Delsarte–Yudin and Cohn–Woo three-point bounds for 21 particles on the sphere S¹⁴ with the long-range repulsion −r^(3/2)

N = 21 classical particles lie on the unit sphere in ℝ¹⁵, and r is the chord between two. The energy E sums −r^(3/2) over all 210 pairs, and E₀ is its minimum.

Bounds are rounded outwards (lower ones down, upper ones up). The percentages that pairs and triples leave or close come from the printed bounds.

With t = x·y = 1 − r²/2, a pair has f(t) = −(2 − 2t)^(3/4). The zonal polynomials of S¹⁴ are P₁ = t, P₂ = (15t² − 1)/14, P₃ = (17t³ − 3t)/14, P₄ = (323t⁴ − 102t² + 3)/224, … By the addition theorem, each structure factor S_k = 1 + (2/21) Σ_pairs P_k(t) is a sum of squares. For h = Σ c_k P_k,
E = 220.5 c₀ − 10.5 h(1) + Σ_pairs (f − h) + 10.5 Σ_(k≥1) c_k S_k,
so E₀ ≥ 220.5 c₀ − 10.5 h(1) if h ≤ f and c₁, c₂, … ≥ 0.

Where should h touch f? The uniform moments are ⟨t^j⟩ = 0, 1/15, 0, … If S₁ to S_m vanished, a particle's 20 partners would have Σ t^j = 21⟨t^j⟩ − 1 = −1, 2/5, −1, … up to j = m. Rule m, the Gauss or Radau quadrature for these sums, puts w partners at each root t of a polynomial. As f's derivatives are nonnegative, its Hermite interpolant there is an h ≤ f. Each has c_k ≥ 0, and proves E₀ ≥ 10.5 Σ w f. The last column is the rule's own 1 + Σ w P_(m+1)(t), which no real configuration can make negative. All entries are calculated from the unrounded t and w.
m | polynomial | t (w) | f(t) | lower bound | S_(m+1)
1 | 20t + 1 | −1/20 (20) | −1.744 | −366.340 | −0.38
2 | (t + 1)(95t + 3) | −1 (0.38), −0.032 (19.62) | −2.828, −1.721 | −365.9305 | 0.75
At m = 3, 25t² + 70t + 3 has a root outside (−1, 1). Rule 2 has S₄ = 1.6, S₅ = 0.58, S₆ = 1.3, S₇ = 0.64, S₈ = 1.4, and nothing negative up to k = 14, so by duality those degrees add nothing.

For an explicit h of degree 2, round the nodes to −1, 0, 0 (doubled where h is tangent). Calculated unrounded and shown to 6 decimals, f's divided differences are
order 0: −2.828427, −1.681793, −1.681793
order 1: 1.146634, 1.261345
order 2: 0.11471
h = −2.828427 + 1.146634(t + 1) + 0.11471(t + 1)t
= −1.681793 + 1.261345t + 0.11471t²
= −1.674145 + 1.261345 P₁ + 0.107063 P₂.
Here f − h = (t + 1)t² f⁽³⁾(ξ)/6 ≥ 0, h(1) = −0.30574 and E₀ ≥ −365.939.

Could real particles follow rule 2? Call its shells A, B. The polynomials ℓ_a = Σ ℓ_ak P_k that are 1 on shell a and 0 on the others are −0.0326 − 1.0326 P₁, 1.0326 + 1.0326 P₁. Sums of their products would be uniform averages, so a pair in shell c, at t, would carry 21 Σ ℓ_ak ℓ_bk P_k(t)/n_k − ℓ_a(1)δ_bc − ℓ_b(1)δ_ac triangles with the other sides a and b, where n_k = 1, 15 counts harmonics. The table uses the unrounded t and ℓ.
ab on c | Gram determinant | count
AA on A | −4 | 0.66
AB on A | −1.064 | −1.28
BB on A | −0.004 | 20.899
AA on B | −1.064 | −0.025
AB on B | −0.004 | 0.405
BB on B | 0.997 | 18.214
The count is negative for AB on A and AA on B. The count is positive, although a negative determinant forbids the triangle, for AA on A, BB on A and AB on B.

For three distinct particles x, y, z let u = x·y, v = x·z, p = y·z − uv and q = (1 − u²)(1 − v²). The zonal polynomials of the azimuths about x become Q₀ = 1, Q₁ = p, Q₂ = (14p² − q)/13, Q₃ = (16p³ − 3pq)/13, Q₄ = (96p⁴ − 32p²q + q²)/65, Q₅ = (24p⁵ − 12p³q + pq²)/13, … Averaged over triples, M_k[i, j] = 19⟨u^i v^j Q_k⟩ + ⟨u^(i+j) (1 − u²)^k⟩ is positive semidefinite, by the same addition theorem, and the Gram determinant requires q ≥ p². A semidefinite program adds this up to total degree D, and interval arithmetic verifies its bound.
D | moments | nearest shells t (w) with w > 0.06, uncertified | lower bound | seconds
4 | 10 | −1 (0.4), −0.03 (19.5), 0.19 (0.2) | −365.9130 | 0.07
6 | 22 | −0.86 (0.5), −0.05 (11.1), 9×10⁻⁵ (8.4) | −365.8931 | 0.3
8 | 40 | −1 (0.3), −0.2 (3.7), 3×10⁻⁵ (16) | −365.8726 | 0.4
10 | 66 | −1 (0.3), −0.2 (3.7), 0 (16) | no gain | 0.3
12 | 101 | −1 (0.3), −0.2 (3.7), 0 (16) | no gain | 0.9

The best of 1000 numerical descents has, numerically, 2 kinds of site (12 + 9). Its pairs lie at t = −1/2 (×9), −1/3 (×18), 0 (×183), where f = −2.280, −2.087, −1.682. Its verified energy gives −365.8726 ≤ E₀ ≤ −365.8456. Random positions average −350.86, so the correlation energy (the amount that the upper bound saves) is 14.99. Pairs alone leave 0.57% of the correlation energy. Triples close 20.6% of that at D = 4, 44.1% at D = 6, 68.2% at D = 8, 68.2% at D = 10 and 68.2% at D = 12, leaving 0.18%.

At D = 6 the gain over pairs (uncertified) falls to 7% without M₁ and 13% without M₂. It stays above 95% without any one of q ≥ p², M₀ and M₃. At D = 10, S₁ to S₄ are 0, 0.017, 0.85, 1.5 in the relaxed optimum (where 0 means under 10⁻⁴) and 0, 0.0051, 1.0, 1.2 in the trial. On the trial, the certificate's slack comes from M₂ (71%), pairs off the contacts (26%) and smaller terms (3%). No pair's slack can exceed the gap, so interval bounds on it show that a ground state has every r ≥ 0.19.